Is there a gap in a qutrit chain with the moves 01 ↔ 20, 02 ↔ 10 and 11 ↔ 21?

Each site of an infinite chain has the states |0⟩, |1⟩, |2⟩, and H = Σhᵢ, where hᵢ acts on 2 consecutive sites as P₁ + P₂ + P₃ + P₄, with orthogonal projectors on
P₁: |01⟩ − 3|20⟩
P₂: 3|02⟩ − |10⟩
P₃: |11⟩ − 2|21⟩
P₄: the span of |12⟩, |22⟩
Bound Δ, the infimum of the positive spectrum over all finite defects and domain walls between zero-energy states.

Lower bounds on the levels εₘ are rounded down.

The moves conserve the count N(1) + N(2). Up to period 3, the repeating pattern on which no term acts is 0.

On 3 sites, h₁+h₂ splits the strings on which it acts into connected classes:
001 020 100: [[1,−3,0], [−3,18,−3], [0,−3,1]]/10, eigenvalues 0, 1/10, 19/10
002 010 200: [[9,−3,0], [−3,2,−3], [0,−3,9]]/10, eigenvalues 0, 9/10, 11/10
011 021 101 120 201 220: [[3,−4,0,0,−3,0], [−4,17,−3,0,0,0], [0,−3,2,−3,0,0], [0,0,−3,19,0,0], [−3,0,0,0,10,−3], [0,0,0,0,−3,19]]/10, characteristic polynomial (x − 1)(x − 2)(10000x⁴ − 40000x³ + 43600x² − 7200x + 179), eigenvalues 0.0302, 0.164, 1, 1.84, …
012 022 102 110 202 210: [[11,0,0,0,−3,0], [0,19,−3,0,0,0], [0,−3,10,−3,0,0], [0,0,−3,3,0,−4], [−3,0,0,0,18,−3], [0,0,0,−4,−3,9]]/10, characteristic polynomial (x − 1)(x − 2)(10000x⁴ − 40000x³ + 50000x² − 20000x + 243), eigenvalues 0.0125, 0.842, 1, 1.16, …
111 121 211 221: [[2,−2,−2,0], [−2,9,0,0], [−2,0,5,−2], [0,0,−2,9]]/5, characteristic polynomial (x − 1)(x − 2)(5x² − 10x + 1), eigenvalues (5 − 2√5)/5, 1, (5 + 2√5)/5, 2
112 212: [[6,−2], [−2,9]]/5, eigenvalues 1, 2
122 (and 1 more with this spectrum): 2

Lower bounds. Let εₘ be the least nonzero level of m consecutive terms with open ends. Terms more than 1 apart commute, so their products are ≥ 0, and ‖h‖ ≤ 1. Squaring the block and adding its translates, as Knabe did, then gives Δ ≥ (mεₘ − 1)/(m − 1), which no length below makes positive. A semidefinite program also looks for a γ for which H² − γH splits into positive m-term pieces and positive distant products, so Δ ≥ γ.
m | largest matrix | εₘ ≥ | in the class of | unknowns in the program | γ | seconds
2 | 6 | 0.0125 | 012 | 5 | fails (≈ −0.78) | 0.02
3 | 16 | 0.0137 | 0011 | 63 | fails (≈ −0.036) | 0.03
4 | 40 | 0.0147 | 00012 | 491 | none | 0.1
5 | 120 | 0.0119 | 000011 | – | not run | 0.04

Upper bounds. H maps a finite defect in such patterns only to other shapes and positions of it, and any positive level among these is at least Δ (z is the Bloch phase per step, tried at ±1). A search of hundreds of defects for low levels gave this example:
- …000 1 000… and …000 2 000… form a closed class, which travels in steps of 2. On it 10H = [[2,−3−3z⁻¹], [−3−3z,18]]. Its rank is 1 at z = 1, with null vector (3, 1), but 2 at z = −1. So a band rises continuously from zero, as about 0.18 times the squared change in wave number.

Hence Δ = 0, and no block of any length could give a positive bound.